Quantum free energy of a crystal with the zincblende structure at T = 1/8

An infinite crystal has lattice vectors (0, 2, 2), (2, 0, 2) and (2, 2, 0), with A of mass 4 at (0, 0, 0) and B of mass 1 at (1, 1, 1). Each pair along a unit vector n has energy ½κ(n·(u − u′))² in its displacements, with κ = 6 at distance √3 and κ = 1 at distance 2√2. With ħ and Boltzmann's constant 1, bound W, the excess of the quantum over the classical free energy per mode.

Bounds are rounded outwards (lower ones down, upper ones up), and the gaps between them come from the printed numbers.

W is the mean of g = T ln(sinh y/y), y = 4√x, over the eigenvalues x = ω² of D, the matrix of force constants with each row divided by the mass of its site. As a sum of T ln(1 + x/ν²) over Matsubara frequencies ν, g(x) has derivatives of alternating sign. Since (a − b)² ≤ 2a² + 2b² for each spring, x is at most twice the highest ω² of one atom with the rest clamped, so x ≤ 24.

Site A has four springs of 6 to mass 1 and twelve springs of 1 to mass 4, so its own block of D has eigenvalues 3, 3, 3 and it adds to tr D² 3×3² + 4×9 + 12×1/16 = 255/4.
Site B has four springs of 6 to mass 4 and twelve springs of 1 to mass 1, so its own block of D has eigenvalues 12, 12, 12 and it adds to tr D² 3×12² + 4×9 + 12×1 = 480.

For k = 0, 1, …, the moments mₖ = ⟨xᵏ⟩ begin 1, 15/2, 725/8, 77225/64, 8458239/512, 470412125/2048. The means of (24 − x)xᵏ begin 33/2, 715/8, 61975/64, 6368961/512, 341578819/2048.

A Gauss, Radau or Lobatto rule replaces the spectrum by a few weighted nodes with the same moments up to order K, fixing none, one or both ends of x's range as nodes. The others are the roots of a polynomial that is orthogonal under the weight which vanishes at those ends. The rule integrates a Hermite interpolant of g, whose remainder has one sign, so rules with a node at 0 give lower bounds and the others upper bounds.
K = 1: Lobatto gives (11/16) g(0) + (5/16) g(24), so W ≥ 0.622.
   Gauss gives g(15/2), so W ≤ 0.984.
K = 2: Radau gives (11/29) g(0) + (18/29) g(145/12), so W ≥ 0.820.
   Radau gives (198/223) g(65/12) + (25/223) g(24) ≈ 0.709 + 0.223, so W ≤ 0.932.
K = 3: Lobatto gives 0.34380 g(0) + 0.626567 g(10.835) + 0.0296364 g(24) ≈ 0 + 0.775 + 0.059, so W ≥ 0.834.
   Gauss, from the roots of 176x² − 2698x + 4285, gives 0.51405 g(1.7994) + 0.48595 g(13.530) ≈ 0.1923 + 0.6883, so W ≤ 0.881.
K = 4: Radau, from the roots of 342800x² − 5958934x + 16852265, gives 0.19146 g(0) + 0.35827 g(3.555) + 0.45027 g(13.83) ≈ 0 + 0.216 + 0.646, so W ≥ 0.862.
   Radau, from the roots of x² − 14.86x + 21.78, gives 0.4976 g(1.649) + 0.4983 g(13.21) + 0.004087 g(24) ≈ 0.175 + 0.696 + 0.008, so W ≤ 0.879.

Gaps are relative to the last row's midpoint, W ≈ 0.874, and some odd K are skipped.
K | W ≥ | W ≤ | gap/W
5 | 0.8667 | 0.8759 | 1.1%
6 | 0.8714 | 0.8754 | 0.46%
7 | 0.8718 | 0.8742 | 0.27%
8 | 0.8729 | 0.8741 | 0.14%
10 | 0.87359 | 0.87387 | 0.032%
12 | 0.87365 | 0.87376 | 0.013%
These rules and 12 exact moments took 0.7 s. The Wigner–Kirkwood series begins 5/2 − 145/9 + 123560/567 − 5638826/1575 ≈ −3376, with growing terms. At K = 8, knowing only x ≤ 48 gives W ≤ 0.8741, and having no ceiling W ≤ 0.8742, which multiply the gap by 1.0 and 1.1.

Doubling the mass of every A changes the moments to 1, 27/4, 2597/32, 539433/512, 114721535/8192, …, and K = 12 then gives 0.78391 ≤ W′ ≤ 0.78400. The reduced isotopic partition-function ratio r per A has ln r = 6(W − W′)/T, so 4.3032 ≤ ln r ≤ 4.3128, where Bigeleisen and Mayer's first-order formula gives 12.0.